Raising a lower bound with T1 and T2 operators, a few at a time: 4 electrons in 4 orbitals of thioformamide with its H4–N–C–S dihedral at 30°

Thioformamide (CH₃NS, SMILES NC=S), turned about its N–C bond so that the dihedral H4–N–C–S is 30° (from 0°). Bond lengths in Å: N–C 1.34; C–S 1.63. We keep 4 electrons in 4 localized RHF/def2-SVP orbitals, and freeze the other 28. Filled in the mean field: 1 = σ(N–C), 2 = π(C–S). Empty: 3 = π*(N–C–S), 4 = σ*(N–C).

Let a_p and b_p remove an up and a down electron from orbital p, and E_pq = a_p†a_q + b_p†b_q. Then H = Σ h_pq E_pq + ½ Σ (pq|rs) (E_pq E_rs − δ_qr E_ps) is defined by these rounded integrals, with h_pq = h_qp and (pq|rs) = (qp|rs) = (rs|pq). Any others are set to zero. That can drop small repulsion integrals, apart from their mean field, which we add to h. With that and the rounding, this H is only a model of the active space. Energies are in millihartree.
h11 = −2417, h22 = −1389, h33 = −1368, h44 = −1150, h12 = −5, h14 = 34, h23 = 186, h24 = 5, h34 = 4
(11|11) = 815, (11|22) = 300, (11|33) = 455, (11|44) = 714, (22|22) = 413, (22|33) = 372, (22|44) = 316, (33|33) = 463, (33|44) = 472, (44|44) = 691
(12|12) = 6, (13|13) = 19, (14|14) = 163, (23|23) = 94, (24|24) = 8, (34|34) = 33
(11|14) = 50, (11|23) = −109, (11|24) = −2, (22|14) = −45, (22|23) = 23, (33|14) = −57, (33|23) = −74, (44|14) = 20, (44|23) = −113, (44|24) = −2
(12|13) = −9, (12|24) = −6, (12|34) = 12, (13|24) = 9, (13|34) = −16, (14|23) = 27, (24|34) = −14

E₀ is the lowest energy of this finite-basis H for 4 electrons with total spin 0. ⟨H⟩ is linear in the moments γ_pq = ⟨E_pq⟩ and Γ(pq|rs) = ⟨E_pq E_rs⟩ − δ_qr γ_ps, the spin-free one- and two-electron reduced density matrices (RDMs). As H is real, we can take the state to be real, with γ_pq = γ_qp and Γ(pq|rs) = Γ(rs|pq) = Γ(qp|sr). Minimizing ⟨H⟩ over all values of the moments that meet a chosen set of necessary conditions is a semidefinite program, and gives a lower bound (the variational 2-RDM method, or bootstrap).

Our operators are the excitations E_pq, the triplet excitations M_pq = √6 b_p†a_q, the singlet pairs S_pq = b_q a_p + b_p a_q, the triplet pairs T_pq = √6 a_q a_p, the hole pairs S† and T†, and c_p = √2 a_p and c†. The square roots only clear fractions. Averaging a state over all directions of its spin leaves γ and Γ unchanged, so we always do so, for trial states too. Then γ and Γ determine the averages of our operators' products, through ⟨a_p†a_q⟩ = γ_pq/2, ⟨a_p†b_r†b_s a_q⟩ = [2Γ(pq|rs) + Γ(ps|rq)]/6 and ⟨a_p†a_r†a_s a_q⟩ = [Γ(pq|rs) − Γ(ps|rq)]/6, and the same with a and b exchanged.

The N-representability conditions that we impose are:
- Sum rules, two for the number of electrons and one for the total spin: Σ γ_pp = 4, Σ_r Γ(pq|rr) = 3γ_pq and Σ_r Γ(pr|rq) = 0.
- The square O†O has ⟨O†O⟩ ≥ 0 for every real combination O of the operators in a chosen basis, so that their moment matrix ⟨A†B⟩ is positive semidefinite. It has a block for each type of operator, and the constant 1 counts as type E. Complete blocks give the P (S, T), Q (S†, T†) and G (E, M) conditions.

For a cubic operator O, the three-body terms cancel in the anticommutator {O†, O} = O†O + OO†, which we take as its square. So ⟨{O†, O}⟩ ≥ 0 is one more condition on the same moments (Erdahl). Cubic operators in the basis get blocks of their own, with entries ⟨{A†, B}⟩. The blocks Ec and Ma hold the products E_pq c_r (spin 1/2) and M_pq a_r (spin 3/2), and if complete they give the T2 condition. Sc and Ta hold S_pq c_r (spin 1/2) and T_pq a_r (spin 3/2), and give T1. Not all are independent, as S_pq c_r + S_qr c_p + S_rp c_q = 0. As in the T2′ condition, block Ec can also take linear operators L′ and L″, through ⟨(O + L′)†(O + L′) + (O + L″)(O + L″)†⟩ ≥ 0. We still write this as ⟨{O†, O}⟩, counting L′ and L″ among O's terms and marking them, as in c1′ and c1″.

This H is small enough to diagonalize, so we do that first. To make a trial state, we take the main kets of the exact lowest state, and optimize and round their amplitudes. This trial state, which we don't normalize, gives an upper bound. In its kets, pq creates the singlet pair a_p†b_q† + a_q†b_p†, and pp creates a_p†b_p†.
ψ = 1000|11 22⟩ − 143|11 33⟩ − 65|22 44⟩ − 37|11 23⟩ + 10|33 44⟩ + 9|12 34⟩ − 8|22 33⟩ − 6|14 23⟩ − 2|11 44⟩ + 2|23 44⟩
Its energy is U ≈ −5221.506, and its correlation energy, counted from its first ket, is 26. The orbitals hold 1.99, 1.96, 0.04 and 0.01 electrons. By the gap we mean U minus the lower bound, and by a gain or loss a rise or fall of the lower bound. We also use E₀ to judge our progress and decide when to stop.

We start with every linear and quadratic operator in the basis. The bound is then −5222.379.

At each step we look for single operators or small groups that would rule out the current minimizer, and shortlist them, mainly by cheap estimates that use ψ. We try each candidate by solving again, and keep the one that raises the bound most per operator. Those that we show or work through are picked afterwards: the winner, and a sample that favours large gains and violations. Choices are made before rounding, and ties or very near ties are broken arbitrarily. Gains, losses and computed bounds follow from the rounded gaps, so a very small gain or loss shows as zero. Moments, matrix entries, weights and other diagnostics are each rounded from unrounded values, so they can disagree in the last digits, or show as zero when small. Numbers are computed in floating point unless they are called proved. Proved bounds are rounded outwards, and the windows between them come from the printed numbers, as do percentages. By the minimizer we mean the optimal moments, taken near their analytic centre if they aren't unique.

The dual solution is a certificate: it writes ⟨H⟩ as the bound plus nonnegative terms, such as weighted squares. A term's slack is its value in ψ, so the slacks add up to the gap and show where the bound, or ψ, falls short. In a tight certificate, an operator's square can therefore have a large weight only if the operator nearly annihilates ψ. A certificate's split into squares isn't unique, so squares that we quote in different places can come from different splits. If a square averages to −v at the minimizer, forcing it up to zero should raise the bound by about kv²/2, where k is its stiffness. A new operator often gains more than that, since it allows other squares too. One extra solve gives the stiffness of every square: 1/k = gᵀ(∇²Φ)⁻¹g, where g is the gradient of that average with respect to the independent moments, and Φ = −μ Σ log det is the interior-point solver's barrier, summed over the blocks and scalar inequalities, at the central path's point with μ = gap/200.

Step 1. The gap is 0.873. We try 22 candidates, and show 11.
Terms with most slack, taking at most one from each block: the square of E12 − 0.85 E34 − 0.43 E21 + 0.37 E43 + … with weight 27 has 0.36; the square of M33 + 0.61 M22 + 0.37 M14 + 0.33 M23 + … with weight 123 has 0.14.
(a) The minimizer has Γ(12|34) = −0.016 (−0.010 in ψ; coefficient 24 in ⟨H⟩, counting every term with this moment). For A = E21c4 and B = E34c4,
⟨{A†, A}⟩ = 2γ22 + Γ(11|44) + 2Γ(12|21) − Γ(22|44) = 0.0006
⟨{A†, B}⟩ = Γ(12|34) = −0.016, ⟨{B†, B}⟩ = γ33 − Γ(33|44) + Γ(44|44) = 0.049
So O = A + 0.3B has ⟨{O†, O}⟩ = −0.0046, against 0.0013 in ψ.
Adding E21c4 and E34c4 would give the enlarged matrix the lowest eigenvalue −0.0042, whose eigenvector's square has stiffness 36000, which suggests a gain of 0.32. They gain 0.384, though neither helps alone.
(b) The minimizer has Γ(34|43) = −0.0025 (0.0003 in ψ; coefficient 33 in ⟨H⟩) and Γ(12|34) = −0.016 (−0.010 in ψ; coefficient 24 in ⟨H⟩). For A = S34c1 and B = S44c2,
⟨{A†, A}⟩ = 4 − 2γ11 − 2γ33 − 2γ44 + Γ(11|33) + Γ(11|44) + 2Γ(33|44) + 2Γ(34|43) = 0.0005
⟨{A†, B}⟩ = 2Γ(12|34) = −0.032, ⟨{B†, B}⟩ = 8 − 4γ22 − 8γ44 + 4Γ(22|44) + 4Γ(44|44) = 0.20
So O = A + 0.2B has ⟨{O†, O}⟩ = −0.0043, against 0.0026 in ψ.
Adding S34c1 and S44c2 would give eigenvalue −0.0045 and stiffness 28000, so we expect 0.28. They gain 0.355, though neither helps alone.
Gains from other candidates: E21c1 and E34c1 → 0.354; E24c1 → 0.004; E31c4 → 0.006; M11a4 and M21a3 → 0.378; M32a3 and M41a3 → 0.343; S11c3 and S12c4 → 0.363; S11c4 and S33c4 → 0.189; S13c4 → 0.008; S24c1 → 0.003.
We keep E21c4 and E34c4. Since E34c4 takes an electron from the nearly empty σ*(N–C), and its adjoint takes an electron from the nearly empty π*(N–C–S), both nearly annihilate ψ, and its square averages to only 0.051 there. The new certificate has E34c4 in the square of E21c4 + 0.26 E34c4, with weight 174.

Step 2. The gap is 0.489. We try 35 candidates, and show 8.
Terms with most slack: the square of E21c4 + 0.26 E34c4 with weight 174 has 0.15; the square of M33 + 0.8 M44 + 0.2 M22 − 0.08 M23 + … with weight 119 has 0.08; the square of E14 − 0.16 E33 − 0.15 E22 + 0.31 + … with weight 464 has 0.05.
(a) The minimizer has γ33 = 0.0447 (0.0434 in ψ) and Γ(11|33) = 0.0849 (0.0855 in ψ). For A = S13c4,
⟨{A†, A}⟩ = 4 − 2γ11 − 2γ33 − 2γ44 + 2Γ(11|33) + Γ(11|44) + 2Γ(13|31) + Γ(33|44) = −0.0012
So O = A has ⟨{O†, O}⟩ = −0.0012, against 0.00004 in ψ.
Adding S13c4 would give eigenvalue −0.0012 and stiffness 140000, so we expect 0.10. It gains 0.060.
(b) The minimizer has Γ(12|34) = −0.0127 (−0.0097 in ψ; coefficient 24 in ⟨H⟩) and Γ(12|12) = 0.0054 (0.0025 in ψ; coefficient 6 in ⟨H⟩). For A = E21c4, B = E34c4 and C = E12c4,
⟨{A†, A}⟩ = 2γ22 + Γ(11|44) + 2Γ(12|21) − Γ(22|44) = 0.0032
⟨{A†, B}⟩ = Γ(12|34) = −0.0127, ⟨{B†, B}⟩ = γ33 − Γ(33|44) + Γ(44|44) = 0.049
⟨{A†, C}⟩ = 2Γ(12|12) = 0.0108, ⟨{B†, C}⟩ = Γ(12|43) = −0.001, ⟨{C†, C}⟩ = 2γ11 − Γ(11|44) + 2Γ(12|21) + Γ(22|44) = 0.10
So O = A + 0.3B − 0.1C has ⟨{O†, O}⟩ = −0.0011, against 0.0013 in ψ.
Adding E12c4 would give eigenvalue −0.0010 and stiffness 170000, so we expect 0.085. It gains 0.117.
Gains from other candidates: E12c4 and E24c1 → 0.214; E34c1 → 0.030; E34c3 → 0.004; E41c2 → 0.012; M11a4, M12a3 and M21a3 → 0.347; M11a4 and M21a3 → 0.089.
We keep E12c4, which takes two electrons from π(C–S) and σ*(N–C) and puts one into σ(N–C). Since E12c4 takes an electron from the nearly empty σ*(N–C), and its adjoint puts an electron into the nearly full π(C–S), both nearly annihilate ψ, and its square averages to only 0.10 there. The new certificate has E12c4 in the square of E21c4 + 0.25 E34c4 − 0.06 E12c4, with weight 178.

Step 3. The gap is 0.372. We try 38 candidates, and show 11.
(a) For A = E24c1,
⟨{A†, A}⟩ = 2γ22 − Γ(11|22) + Γ(11|44) + 2Γ(24|42) = −0.0012
So O = A has ⟨{O†, O}⟩ = −0.0012, against 0.00030 in ψ.
Adding E24c1 would give eigenvalue −0.0016 and stiffness 98000, so we expect 0.13. It gains 0.097.
(b) The minimizer has γ33 = 0.0446 (0.0434 in ψ) and Γ(13|31) = −0.0436 (−0.0431 in ψ; coefficient 19 in ⟨H⟩). For A = S13c4,
⟨{A†, A}⟩ = 4 − 2γ11 − 2γ33 − 2γ44 + 2Γ(11|33) + Γ(11|44) + 2Γ(13|31) + Γ(33|44) = −0.0014
So O = A has ⟨{O†, O}⟩ = −0.0014, against 0.00004 in ψ.
Adding S13c4 would give eigenvalue −0.0014 and stiffness 140000, so we expect 0.14. It gains 0.064.
Gains from other candidates: E21c1 → 0.018; E31c1 → 0.077; E34c3 → 0.004; M11a2 and M32a3 → 0.069; M12a3 → 0.002; M21a4 → 0.003; M41a4 → 0.001; S11c4 → 0.002; S24c1 → 0.046.
We keep E24c1, which takes two electrons from σ(N–C) and σ*(N–C) and puts one into π(C–S). The new certificate has E24c1 in the square of E24c1 − 0.88 E21c4 − 0.24 E34c4 + 0.09 E12c4, with weight 59, and its cross terms with E24c1 supply 28 of the coefficient 54 of Γ(14|32) in ⟨H⟩.

Step 4. The gap is 0.275. We try 35 candidates, and show 9.
Slack in each block or other part of the certificate, leaving out any that rounds to zero: E 0.057, M 0.055, S 0.017, S† 0.026, T 0.012, T† 0.012, Ec 0.096.
Terms with most slack: the square of E21c4 − 0.5 E24c1 + 0.25 E34c4 − 0.08 E12c4 with weight 124 has 0.09; the square of M33 + 0.57 M44 + 0.19 M22 + 0.1 M14 + … with weight 74 has 0.05; the square of E14 − 0.37 E22 − 0.36 E33 + 0.74 + … with weight 378 has 0.034.
The minimizer has Γ(12|34) = −0.0119 (−0.0097 in ψ; coefficient 24 in ⟨H⟩). For A = E21c4, B = E34c4, C = E12c4 and D = E31c1,
⟨{A†, A}⟩ = 2γ22 + Γ(11|44) + 2Γ(12|21) − Γ(22|44) = 0.00327
⟨{A†, B}⟩ = Γ(12|34) = −0.01193, ⟨{B†, B}⟩ = γ33 − Γ(33|44) + Γ(44|44) = 0.0509
⟨{A†, C}⟩ = 2Γ(12|12) = 0.0071, ⟨{B†, C}⟩ = Γ(12|43) = 0.000, ⟨{C†, C}⟩ = 2γ11 − Γ(11|44) + 2Γ(12|21) + Γ(22|44) = 0.104
⟨{A†, D}⟩ = −Γ(13|24) − Γ(14|23) = 0.0582, ⟨{B†, D}⟩ = Γ(14|14) = −0.130, ⟨{C†, D}⟩ = 0, ⟨{D†, D}⟩ = γ33 + Γ(11|11) − Γ(11|33) = 1.95
So O = A + 0.2B − 0.07C − 0.02D has ⟨{O†, O}⟩ = −0.00046, against 0.00041 in ψ.
Adding E31c1 would give eigenvalue −0.00048 and stiffness 1300000, so we expect 0.15. It gains 0.067.
Other candidates:
add | lowest eigenvector of the enlarged matrix | eigenvalue −v | eigenvector's square in ψ | k | kv²/2 | gain
E21c2 | 0.9 E24c1 − 0.4 E21c4 − 0.1 E34c4 − 0.006 E21c2 + … | −0.000074 | 0.00044 | 350000 | 0.001 | 0.002
E24c4 | E21c4 + 0.2 E34c4 − 0.1 E24c1 + 0.009 E24c4 + … | −0.00015 | 0.00046 | 3400000 | 0.038 | 0.020
E34c1 | 0.9 E21c4 + 0.2 E34c1 + 0.2 E34c4 − 0.07 E24c1 + … | −0.00017 | 0.00049 | 610000 | 0.009 | 0.021
E43c4 | 0.9 E21c4 − 0.3 E24c1 + 0.2 E34c4 − 0.2 E43c4 + … | −0.00021 | 0.00074 | 150000 | 0.003 | 0.011
M12a4, M21a4 | M21a4 + 0.07 M12a4 | −0.0014 | 0.00010 | 120000 | 0.12 | 0.076
M12a4, M21a4, M22a3 | 0.9 M21a4 − 0.3 M22a3 + 0.1 M12a4 | −0.0017 | 0.00015 | 69000 | 0.10 | 0.113
S11c3, S22c3 | S22c3 − 0.07 S11c3 | −0.0018 | 0.00014 | 68000 | 0.11 | 0.076
S22c3 | S22c3 | −0.00080 | 0.00053 | 69000 | 0.022 | 0.017
We keep E31c1, which takes two electrons from σ(N–C) and puts one into π*(N–C–S).

Step 5. The gap is 0.208. We try 39 candidates, and show 11.
(a) The minimizer has γ33 = 0.0441 (0.0434 in ψ) and Γ(11|33) = 0.0851 (0.0855 in ψ). For A = S13c4,
⟨{A†, A}⟩ = 4 − 2γ11 − 2γ33 − 2γ44 + 2Γ(11|33) + Γ(11|44) + 2Γ(13|31) + Γ(33|44) = −0.0008
So O = A has ⟨{O†, O}⟩ = −0.00080, against 0.000035 in ψ.
Adding S13c4 would give eigenvalue −0.00083 and stiffness 160000, so we expect 0.055. It gains 0.035.
(b) The minimizer has Γ(33|44) = 0.0021 (0.0011 in ψ). For A = E24c1, B = E31c4 and C = E12c4,
⟨{A†, A}⟩ = 2γ22 − Γ(11|22) + Γ(11|44) + 2Γ(24|42) = 0.00016
⟨{A†, B}⟩ = −γ23 − Γ(12|31) − Γ(24|43) = −0.00016, ⟨{B†, B}⟩ = 2γ33 + Γ(11|44) + 2Γ(13|31) − Γ(33|44) = 0.00013
⟨{A†, C}⟩ = −Γ(12|12) = −0.0037, ⟨{B†, C}⟩ = 2Γ(12|13) = −0.0018, ⟨{C†, C}⟩ = 2γ11 − Γ(11|44) + 2Γ(12|21) + Γ(22|44) = 0.10
So O = A + 0.8B + 0.05C has ⟨{O†, O}⟩ = −0.00028, against 0.00041 in ψ.
Adding E31c4 would give eigenvalue −0.00021 and stiffness 94000, so we expect 0.002. It gains 0.012.
(c) The minimizer has Γ(33|33) = 0.0410 (0.0401 in ψ) and Γ(11|33) = 0.0851 (0.0855 in ψ). For A = M11a2 and B = M32a3,
⟨{A†, A}⟩ = 3γ11 − 3Γ(11|11) − Γ(11|22) − 2Γ(12|21) = 0.0001
⟨{A†, B}⟩ = Γ(11|33) + 2Γ(13|31) = −0.0013, ⟨{B†, B}⟩ = 3γ33 − Γ(22|33) − 2Γ(23|32) − 3Γ(33|33) = 0
So O = A + B has ⟨{O†, O}⟩ = −0.0025, against 0.00011 in ψ.
Adding M11a2 and M32a3 would give eigenvalue −0.0012 and stiffness 68000, so we expect 0.049. They gain 0.036, though neither helps alone.
Gains from other candidates: E11c1 → 0.003; E14c2 → 0.063; E34c3 → 0.005; E43c4 → 0.007; c1′ → 0.003; M11a2 and M42a4 → 0.036; M12a4 and M21a4 → 0.052; S11c3 and S22c3 → 0.052.
We keep E14c2, which takes two electrons from π(C–S) and σ*(N–C) and puts one into σ(N–C).

Step 6. The gap is 0.145. We try 43 candidates, and show 8.
Slack by part: E 0.040, M 0.015, S 0.015, S† 0.030, T 0.006, T† 0.006, Ec 0.033.
Terms with most slack: the square of E21c4 + 0.33 E24c1 + 0.16 E34c4 − 0.04 E12c4 + … with weight 232 has 0.027; the square of E23 + 0.45 E22 + 0.37 E33 − 0.85 + … with weight 148 has 0.024; the square of S22† + 0.46 S23† + 0.13 S33† + 0.04 S11† + … with weight 82 has 0.024.
The minimizer has Γ(11|24) = −0.025 (0.000 in ψ; coefficient −4 in ⟨H⟩) and Γ(22|24) = −0.013 (0.000 in ψ; coefficient 0 in ⟨H⟩). For A = E24c1, B = E12c4, C = E14c2 and D = E22c1,
⟨{A†, A}⟩ = 2γ22 − Γ(11|22) + Γ(11|44) + 2Γ(24|42) = 0.00038
⟨{A†, B}⟩ = −Γ(12|12) = −0.0029, ⟨{B†, B}⟩ = 2γ11 − Γ(11|44) + 2Γ(12|21) + Γ(22|44) = 0.103
⟨{A†, C}⟩ = −Γ(12|12) = −0.0029, ⟨{B†, C}⟩ = −γ11 − Γ(12|21) − Γ(14|41) + Γ(24|42) = −0.053, ⟨{C†, C}⟩ = 2γ11 − Γ(11|22) + 2Γ(14|41) + Γ(22|44) = 0.103
⟨{A†, D}⟩ = Γ(11|24) + 2Γ(22|24) = −0.050, ⟨{B†, D}⟩ = −Γ(12|14) = 0.00, ⟨{C†, D}⟩ = −Γ(12|14) = 0.00, ⟨{D†, D}⟩ = 2γ22 + 2Γ(22|22) = 7.82
So O = A + 0.06B + 0.06C + 0.006D has ⟨{O†, O}⟩ = −0.00027, against 0.00035 in ψ.
Adding E22c1 would give eigenvalue −0.00039 and stiffness 37000, so we expect 0.003. It gains 0.007.
Other candidates:
add | eigenvector | −v | in ψ | k | kv²/2 | gain
E23c4 | 0.9 E21c4 − 0.5 E24c1 + 0.2 E34c4 + 0.003 E23c4 + … | −0.000025 | 0.00015 | 530000 | <0.001 | 0.000
E24c3 | 0.9 E24c1 − 0.4 E21c4 − 0.09 E34c4 + 0.002 E24c3 + … | −0.000024 | 0.00010 | 550000 | <0.001 | 0.000
E24c4 | E21c4 + 0.2 E34c4 + 0.1 E24c1 + 0.009 E24c4 + … | −0.00013 | 0.000069 | 2100000 | 0.018 | 0.021
E34c1 | 0.9 E21c4 − 0.3 E24c1 + 0.3 E34c1 + 0.2 E34c4 + … | −0.00018 | 0.00012 | 230000 | 0.004 | 0.022
E34c3 | 0.8 E21c4 − 0.6 E24c1 + 0.1 E34c4 + 0.04 E34c3 + … | −0.000082 | 0.00020 | 350000 | 0.001 | 0.003
M12a3, M23a4, M33a4 | 0.8 M33a4 + 0.6 M12a3 + 0.03 M23a4 | −0.0010 | 0.00008 | 31000 | 0.016 | 0.009
S13c4 | S13c4 | −0.00048 | 0.000035 | 39000 | 0.004 | 0.004
We keep E34c1, which takes two electrons from σ(N–C) and σ*(N–C) and puts one into π*(N–C–S). The new certificate has E34c1 in the square of E21c4 + 0.17 E34c4 + 0.17 E34c1 − 0.015 E31c1 + …, with weight 196, and its cross terms with E34c1 supply −13 of the coefficient −32 of Γ(13|34) in ⟨H⟩.

Step 7. The gap is 0.123. We try 41 candidates, and show 8.
add | eigenvector | −v | in ψ | k | kv²/2 | gain
E11c1 | 0.9 E24c1 − 0.4 E21c4 − 0.1 E34c1 + 0.014 E11c1 + … | −0.00037 | 0.00041 | 71000 | 0.005 | 0.009
E21c1 | 0.7 E21c4 + 0.6 E34c1 − 0.5 E24c1 + 0.1 E21c1 + … | −0.00013 | 0.000091 | 380000 | 0.003 | 0.011
E34c2 | 0.8 E21c4 + 0.6 E24c1 + 0.1 E34c4 + 0.018 E34c2 + … | −0.000031 | 0.000081 | 1600000 | 0.001 | 0.002
E41c2 | 0.8 E24c1 + 0.6 E21c4 + 0.09 E34c4 + 0.005 E41c2 + … | −0.000089 | 0.00010 | 1300000 | 0.005 | 0.012
E41c4 | 0.8 E21c4 − 0.6 E24c1 + 0.2 E34c1 − 0.05 E41c4 + … | −0.000025 | 0.00010 | 1600000 | 0.001 | 0.001
E42c1 | 0.9 E24c1 − 0.4 E21c4 − 0.1 E34c1 − 0.009 E42c1 + … | −0.00024 | 0.00020 | 190000 | 0.005 | 0.013
M21a4, M43a4 | 0.7 M21a4 − 0.7 M43a4 | −0.00083 | 0.000059 | 29000 | 0.010 | 0.005
S14c2, S22c3, S24c1 | 0.7 S22c3 + 0.5 S24c1 − 0.4 S14c2 | −0.0012 | 0.00008 | 14000 | 0.010 | 0.005
We keep E42c1, which takes two electrons from σ(N–C) and π(C–S) and puts one into σ*(N–C).

Step 8. The gap is 0.110. We try 39 candidates, and show 11.
(a) The minimizer has Γ(13|42) = −0.0004 (0.0001 in ψ; coefficient 18 in ⟨H⟩). For A = E13c1, B = E24c1, C = E11c3 and D = E14c2,
⟨{A†, A}⟩ = 2γ11 − Γ(11|11) + Γ(11|33) + 2Γ(13|31) = 1.99058
⟨{A†, B}⟩ = 2Γ(13|42) = −0.00084, ⟨{B†, B}⟩ = 2γ22 − Γ(11|22) + Γ(11|44) + 2Γ(24|42) = 0.00040
⟨{A†, C}⟩ = −γ11 − Γ(11|11) = −3.98016, ⟨{B†, C}⟩ = −Γ(13|42) = 0.00042, ⟨{C†, C}⟩ = 2γ11 + 2Γ(11|11) = 7.9603
⟨{A†, D}⟩ = Γ(12|34) = −0.0104, ⟨{B†, D}⟩ = −Γ(12|12) = −0.0029, ⟨{C†, D}⟩ = Γ(14|32) = 0.0092, ⟨{D†, D}⟩ = 2γ11 − Γ(11|22) + 2Γ(14|41) + Γ(22|44) = 0.103
So O = A + B + 0.5C + 0.1D has ⟨{O†, O}⟩ = −0.0011, against 0.00028 in ψ.
Adding E11c3 and E13c1 would give eigenvalue −0.00067 and stiffness 38000, so we expect 0.009. They gain 0.009, and separately they gain 0.000 and 0.000.
(b) The minimizer has Γ(13|42) = −0.0004 (0.0001 in ψ; coefficient 18 in ⟨H⟩). For A = M21a4 and B = M43a4,
⟨{A†, A}⟩ = 3γ22 − 2Γ(11|22) + Γ(11|44) − Γ(12|21) − Γ(14|41) − 2Γ(22|44) − Γ(24|42) = 0.0003
⟨{A†, B}⟩ = −Γ(12|43) − 2Γ(13|42) = 0.0013, ⟨{B†, B}⟩ = 3γ44 − Γ(33|44) − 2Γ(34|43) − 3Γ(44|44) = 0.0007
So O = A − 0.9B has ⟨{O†, O}⟩ = −0.0015, against 0.00011 in ψ.
Adding M21a4 and M43a4 would give eigenvalue −0.00084 and stiffness 27000, so we expect 0.010. They gain 0.004, though neither helps alone.
Gains from other candidates: E11c1 → 0.010; E21c1 → 0.010; E21c2 → 0.011; E22c1 → 0.010; E41c4 → 0.001; E42c4 → 0.003; c1′ → 0.010; S13c4 → 0.000; S14c2, S22c3 and S24c1 → 0.005.
We keep E21c2, which takes two electrons from σ(N–C) and π(C–S) and puts one into π(C–S). The new certificate has E21c2 in the square of E24c1 − 0.08 E34c1 + 0.06 E14c2 − 0.002 E21c2 + …, with weight 197.

Step 9. The gap is 0.099. We try 28 candidates, and show 6.
add | eigenvector | −v | in ψ | k | kv²/2 | gain
E21c1 | 0.6 E34c1 + 0.6 E21c4 − 0.5 E24c1 + 0.1 E21c1 + … | −0.00016 | 0.00010 | 250000 | 0.003 | 0.011
E23c4 | 0.9 E21c4 − 0.4 E24c1 + 0.2 E34c1 + 0.005 E23c4 + … | −0.000082 | 0.00016 | 120000 | <0.001 | 0.001
E24c3 | 0.9 E24c1 − 0.3 E21c4 − 0.1 E34c1 + 0.004 E24c3 + … | −0.000066 | 0.00011 | 140000 | <0.001 | 0.001
E34c2 | 0.8 E21c4 + 0.5 E24c1 + 0.1 E34c4 + 0.018 E34c2 + … | −0.000031 | 0.000084 | 960000 | <0.001 | 0.001
M21a4, M43a4 | 0.8 M21a4 − 0.6 M43a4 | −0.00056 | 0.000063 | 28000 | 0.004 | 0.003
S14c2, S22c3 | 0.9 S22c3 − 0.5 S14c2 | −0.00066 | 0.00012 | 20000 | 0.004 | 0.002
We keep E21c1, which takes two electrons from σ(N–C) and puts one into π(C–S). The new certificate has E21c1 in the square of E21c4 + 0.42 E34c1 + 0.18 E34c4 + 0.07 E21c1 + …, with weight 145, and its cross terms with E21c1 supply −20 of the coefficient −90 of Γ(14|22) in ⟨H⟩.

Step 10. The gap is 0.088. We try 35 candidates, and show 6.
Slack by part: E 0.030, M 0.008, S 0.010, S† 0.018, T 0.001, T† 0.001, Ec 0.020.
Terms with most slack: the square of E23 + 0.34 E14 + 0.15 E32 − 0.12 + … with weight 151 has 0.020; the square of E21c4 + 0.63 E24c1 + 0.27 E34c1 + 0.16 E34c4 + … with weight 220 has 0.016; the square of S22† + 0.47 S23† + 0.13 S33† + … with weight 70 has 0.015.
add | eigenvector | −v | in ψ | k | kv²/2 | gain
E14c3 | 0.9 E21c4 + 0.4 E34c1 + 0.2 E24c1 − 0.003 E14c3 + … | −0.000031 | 0.000042 | 36000000 | 0.017 | 0.008
E32c2 | 0.9 E21c4 + 0.4 E34c1 + 0.2 E34c4 + 0.001 E32c2 + … | −0.0000044 | 0.000054 | 74000000 | 0.001 | 0.001
E34c3 | 0.7 E21c4 − 0.6 E24c1 + 0.2 E34c1 + 0.06 E34c3 + … | −0.00019 | 0.00025 | 110000 | 0.002 | 0.007
E42c4 | 0.8 E21c4 − 0.4 E24c1 + 0.4 E34c1 − 0.05 E42c4 + … | −0.000023 | 0.000072 | 6000000 | 0.002 | 0.002
M21a4, M43a4 | 0.7 M21a4 − 0.7 M43a4 | −0.00049 | 0.000059 | 26000 | 0.003 | 0.002
S14c2, S22c3 | 0.8 S22c3 − 0.5 S14c2 | −0.00055 | 0.00013 | 17000 | 0.003 | 0.001
We keep E14c3, which takes two electrons from π*(N–C–S) and σ*(N–C) and puts one into σ(N–C). The new certificate has E14c3 in the square of E21c4 + 0.57 E24c1 + 0.35 E34c1 − 0.003 E14c3 + …, with weight 221.

Step 11. The gap is 0.080. We try 37 candidates, and show 9.
add | eigenvector | −v | in ψ | k | kv²/2 | gain
E23c4 | 0.8 E21c4 + 0.4 E34c1 − 0.4 E24c1 + 0.007 E23c4 + … | −0.00017 | 0.00020 | 100000 | 0.001 | 0.004
E24c3 | 0.9 E24c1 − 0.3 E21c4 − 0.1 E34c1 + 0.006 E24c3 + … | −0.00013 | 0.00017 | 100000 | 0.001 | 0.004
E24c4 | 0.8 E24c1 − 0.6 E34c1 − 0.1 E21c1 + 0.007 E24c4 + … | −0.000029 | 0.000041 | 1300000 | 0.001 | 0.001
E32c4 | 0.8 E21c4 + 0.5 E34c1 − 0.4 E24c1 − 0.04 E32c4 + … | −0.00016 | 0.00020 | 120000 | 0.002 | 0.004
E33c4 | 0.8 E21c4 − 0.4 E24c1 + 0.3 E34c1 − 0.04 E33c4 + … | −0.00020 | 0.00024 | 110000 | 0.002 | 0.007
E34c3 | 0.7 E21c4 − 0.6 E24c1 + 0.3 E34c1 + 0.06 E34c3 + … | −0.00019 | 0.00024 | 120000 | 0.002 | 0.007
E41c4 | 0.7 E21c4 − 0.5 E24c1 + 0.5 E34c1 − 0.05 E41c4 + … | −0.000025 | 0.000064 | 1600000 | 0.001 | 0.001
E42c4 | 0.8 E21c4 + 0.4 E34c1 − 0.4 E24c1 − 0.05 E42c4 + … | −0.000020 | 0.000058 | 7300000 | 0.001 | 0.002
M21a4, M43a4 | 0.7 M21a4 − 0.7 M43a4 | −0.00052 | 0.000058 | 27000 | 0.004 | 0.002
We keep E33c4, which takes two electrons from π*(N–C–S) and σ*(N–C) and puts one into π*(N–C–S). The new certificate has E33c4 in the square of E21c4 + 0.47 E34c1 + 0.17 E34c4 − 0.008 E33c4 + …, with weight 161.

Step 12. The gap is 0.073. We try 37 candidates, and show 6.
add | eigenvector | −v | in ψ | k | kv²/2 | gain
E13c4 | 0.8 E21c4 + 0.5 E34c1 + 0.2 E24c1 − 0.004 E13c4 + … | −0.000021 | 0.000040 | 15000000 | 0.003 | 0.005
E32c1 | 0.8 E24c1 − 0.4 E21c4 − 0.4 E34c1 − 0.001 E32c1 + … | −0.0000075 | 0.000050 | 11000000 | <0.001 | 0.001
E32c2 | 0.9 E21c4 + 0.4 E34c1 + 0.2 E34c4 + 0.001 E32c2 + … | −0.0000042 | 0.000043 | 95000000 | 0.001 | 0.001
E42c4, E44c2 | 0.6 E42c4 − 0.5 E21c4 + 0.4 E24c1 − 0.4 E34c1 + … | −0.00035 | 0.000075 | 85000 | 0.005 | 0.005
E43c4 | 0.9 E24c1 − 0.3 E34c1 − 0.2 E21c4 − 0.03 E43c4 + … | −0.0000046 | 0.000042 | 15000000 | <0.001 | 0.001
S14c2, S22c3 | 0.8 S22c3 − 0.6 S14c2 | −0.00058 | 0.00014 | 19000 | 0.003 | 0.002
We keep E13c4, which takes two electrons from π*(N–C–S) and σ*(N–C) and puts one into σ(N–C).

Step 13. The gap is 0.068. We try 34 candidates, and show 6.
add | eigenvector | −v | in ψ | k | kv²/2 | gain
E23c4 | 0.7 E21c4 + 0.5 E34c1 − 0.4 E24c1 + 0.003 E23c4 + … | −0.000029 | 0.000077 | 720000 | <0.001 | 0.001
E24c4 | 0.9 E34c1 − 0.5 E24c1 + 0.1 E21c1 − 0.011 E24c4 + … | −0.000065 | 0.000026 | 790000 | 0.002 | 0.004
M21a4, M43a4 | 0.7 M21a4 − 0.7 M43a4 | −0.00053 | 0.000059 | 30000 | 0.004 | 0.002
S13c4 | S13c4 | −0.000040 | 0.000035 | 96000 | <0.001 | 0.000
S13c4, S14c2, S22c3 | 0.8 S22c3 − 0.5 S14c2 + 0.4 S13c4 | −0.00077 | 0.00012 | 22000 | 0.007 | 0.004
S14c2, S22c3 | 0.8 S22c3 − 0.6 S14c2 | −0.00066 | 0.00014 | 21000 | 0.005 | 0.002
We keep E24c4, which takes two electrons from σ*(N–C) and puts one into π(C–S).

With 14 operators added, the bound is −5221.570 and the gap is 0.064. We stop here, because little is left to gain in this way.

To judge what completing one block would gain, we can add up kv²/2 over the negative eigenvectors that it would have at the last minimizer:
block | lowest eigenvalue | Σ kv²/2 | gain
Ec | −0.0011 | 0.076 | 0.054
Ma | −0.0014 | 0.028 | 0.042
Sc | −0.0015 | 0.028 | 0.042
Ta | 0 | 0 | 0.000
Completing every cubic block would leave a gap of 0.010.

To see which of the first 12 choices still matter, we take each out of the final basis in turn:
operators | gain when added | loss if removed now
E21c4, E34c4 | 0.384 | 0.107
E12c4 | 0.117 | 0.036
E24c1 | 0.097 | 0.200
E31c1 | 0.067 | 0.078
E14c2 | 0.063 | 0.069
E34c1 | 0.022 | 0.026
E42c1 | 0.013 | 0.006
E21c2 | 0.011 | 0.011
E21c1 | 0.011 | 0.019
E14c3 | 0.008 | 0.015
E33c4 | 0.007 | 0.006
E13c4 | 0.005 | 0.007

Call an orbital full if it holds over 1.5 electrons in ψ, empty if under 0.5, and otherwise half-full. This is what the bound loses when a whole class of operators is taken out of the basis, leaving aside the constant and any linear operators:
block | takes electrons from | puts them into | operators | loss
Ec | empty, full | full | 4 | 0.231
Ec | empty, empty | full | 3 | 0.017
Ec | full, full | full | 2 | 0.031
Ec | full, full | empty | 2 | 0.084
Ec | empty, empty | empty | 2 | 0.103
Ec | empty, full | empty | 1 | 0.026

The sum-of-squares certificate for the conditions that we chose, rounded to rational numbers and verified in exact arithmetic, proves E₀ ≥ −5221.571. These are some of its main squares:
weight | operator | slack
243 | M14 + 0.09 M33 + 0.08 M22 − 0.07 M41 + … | 0.004
199 | E14 + 0.28 E23 − 0.1 E33 + 0.16 + … | 0.006
135 | E23 + 0.17 E22 + 0.14 E32 − 0.27 + … | 0.012
50 | M23 + 0.46 M33 + 0.4 M44 − 0.12 M32 + … | 0.013
274 | E24c1 + 0.64 E21c4 + 0.09 E34c4 + 0.06 E14c2 + … | 0.006
107 | E21c4 + 0.87 E34c1 + 0.18 E34c4 + 0.14 E21c1 + … | 0.008
The sum M22 + M33 is √6 times the spin-lowering operator of π(C–S) and π*(N–C–S) together, whose spins largely cancel: its square averages to 0.0019 in ψ, against 0.010 for M33 alone.
To see why E23 and E32 go together, note that E23|11 33⟩ = E32|11 22⟩. These kets have amplitudes −143 and 1000 in ψ, so they cancel in E23 + 0.14 E32. Its square averages to 0.0063 in ψ, against 0.046 for E23 alone.
Note that M23|11 33⟩ = −M32|11 22⟩. These kets have amplitudes −143 and 1000 in ψ, so they cancel in M23 − 0.14 M32. Its square averages to 0.0005 in ψ, against 0.12 for M23 alone.

With the trial state, we have proved −5221.571 ≤ E₀ ≤ −5221.506, a window of 0.065, or 0.25% of ψ's correlation energy. Our earlier diagonalization gave E₀ ≈ −5221.517, so the lower bound is off by 0.054 and the upper by 0.011.